Positive operators on three qubits: is (A + B)² ≥ A²?

X, Y, Z are Pauli matrices, and a string is a product of them. Show that A and B are nonnegative, and decide whether (A + B)² ≥ A², as it would be for numbers.
  (a) A = 3 + X₁Z₃ + 2Y₂Y₃; B = 5 + 4Z₁Z₂ − 3X₂Z₃
  (b) A = 5 − X₁Z₃ + 4Y₂Y₃; B = 4 + 3Z₁Z₂ − 2X₂Z₃
  (c) A = 3 − X₁Z₃ + 2Y₂Y₃; B = 3 + 2Z₁Z₂ − 2X₂Z₃

Bounds are rounded outwards (lower ones down, upper ones up).

(a) A sum Σ aP of mutually anticommuting strings squares to Σ a², so it is at least −√(Σ a²). Splitting the terms into such groups,
  X₁Z₃ + 2Y₂Y₃ ≥ −√(1 + 4) = −√5
and A ≥ 3 − √5 ≥ 0.76. Likewise
  4Z₁Z₂ − 3X₂Z₃ ≥ −√(16 + 9) = −5
and B ≥ 0. If A and B commuted, that would settle it. But AB − BA = −8iY₁Z₂Z₃ + 16iZ₁X₂Y₃.

Anticommuting pairs drop out of the symmetric product: AB + BA = 30 − 6X₁X₂ + 10X₁Z₃ − 12Z₂X₃ + 20Y₂Y₃ + 24Z₁Z₂ − 18X₂Z₃, and B² = 50 + 40Z₁Z₂ − 30X₂Z₃. The question is whether M = (A + B)² − A² = AB + BA + B² = 80 + 2H is nonnegative, where H = −3X₁X₂ + 5X₁Z₃ − 6Z₂X₃ + 10Y₂Y₃ + 32Z₁Z₂ − 24X₂Z₃.

Take these blocks side by side (unnormalized, with Z = 1 on ↑):
  2|↑↑⟩ − 7|↑↓⟩ − |↓↑⟩ on sites 1 and 2, with ⟨X₁⟩ = −2/27, ⟨X₂⟩ = −14/27, ⟨Y₂⟩ = 0, ⟨Z₂⟩ = −22/27, ⟨X₁X₂⟩ = 7/27, ⟨Z₁Z₂⟩ = −23/27
  |↑⟩ − 5|↓⟩ on site 3, with ⟨X₃⟩ = −5/13, ⟨Y₃⟩ = 0, ⟨Z₃⟩ = −12/13
A term's mean is the product of its parts' means in the blocks. This gives ⟨H⟩ = −3·(7/27) + 5·(−2/27)·(−12/13) − 6·(−22/27)·(−5/13) + 32·(−23/27) − 24·(−14/27)·(−12/13) ≤ −41.0626. Then ⟨M⟩ ≤ 80 + 2·(−41.0626) = −2.1252, so the inequality is false. M's least eigenvalue (uncertified) is about −2.361.

(b) Grouping the terms,
  −X₁Z₃ + 4Y₂Y₃ ≥ −√(1 + 16) = −√17
and A ≥ 5 − √17 ≥ 0.87. Likewise
  3Z₁Z₂ − 2X₂Z₃ ≥ −√(9 + 4) = −√13
and B ≥ 4 − √13 ≥ 0.39. But AB − BA = 6iY₁Z₂Z₃ + 24iZ₁X₂Y₃.

Now AB + BA = 40 + 4X₁X₂ − 8X₁Z₃ − 16Z₂X₃ + 32Y₂Y₃ + 30Z₁Z₂ − 20X₂Z₃, and B² = 29 + 24Z₁Z₂ − 16X₂Z₃. The question is whether M = AB + BA + B² = 69 + 2H is nonnegative, where H = 2X₁X₂ − 4X₁Z₃ − 8Z₂X₃ + 16Y₂Y₃ + 27Z₁Z₂ − 18X₂Z₃.

Take the state:
  2|↓↑↑⟩ − 2|↓↑↓⟩ + |↓↓↑⟩ + |↓↓↓⟩ on sites 1, 2 and 3, with ⟨X₁X₂⟩ = ⟨X₁Z₃⟩ = 0, ⟨Z₁Z₂⟩ = −3/5, ⟨X₂Z₃⟩ = 4/5, ⟨Y₂Y₃⟩ = −4/5, ⟨Z₂X₃⟩ = −1
This gives ⟨H⟩ = −8·(−1) + 16·(−4/5) + 27·(−3/5) − 18·(4/5) = −177/5 = −35.4. Then ⟨M⟩ = 69 + 2·(−35.4) = −1.8, so the inequality is false. M's least eigenvalue is about −2.114.

(c) Grouping the terms,
  −X₁Z₃ + 2Y₂Y₃ ≥ −√(1 + 4) = −√5
and A ≥ 3 − √5 ≥ 0.76. Likewise
  2Z₁Z₂ − 2X₂Z₃ ≥ −√(4 + 4) = −2√2
and B ≥ 3 − 2√2 ≥ 0.17. But AB − BA = 4iY₁Z₂Z₃ + 8iZ₁X₂Y₃.

Now AB + BA = 18 + 4X₁X₂ − 6X₁Z₃ − 8Z₂X₃ + 12Y₂Y₃ + 12Z₁Z₂ − 12X₂Z₃, and B² = 17 + 12Z₁Z₂ − 12X₂Z₃. The question is whether M = AB + BA + B² = 35 + 2H is nonnegative, where H = 2X₁X₂ − 3X₁Z₃ − 4Z₂X₃ + 6Y₂Y₃ + 12Z₁Z₂ − 12X₂Z₃.

Take the state:
  4|↑↑↑⟩ − 4|↑↑↓⟩ + 7|↑↓↑⟩ + 7|↑↓↓⟩ + 2|↓↑↑⟩ + 2|↓↑↓⟩ + |↓↓↑⟩ − |↓↓↓⟩ on sites 1, 2 and 3, with ⟨X₁X₂⟩ = 18/35, ⟨X₁Z₃⟩ = 3/7, ⟨Z₁Z₂⟩ = −18/35, ⟨X₂Z₃⟩ = 6/7, ⟨Y₂Y₃⟩ = −26/35, ⟨Z₂X₃⟩ = −6/7
This gives ⟨H⟩ = 2·(18/35) − 3·(3/7) − 4·(−6/7) + 6·(−26/35) + 12·(−18/35) − 12·(6/7) = −621/35 ≤ −17.7428. Then ⟨M⟩ = 35 + 2·(−621/35) = −17/35 ≤ −0.4857, so the inequality is false. M's least eigenvalue is about −0.508.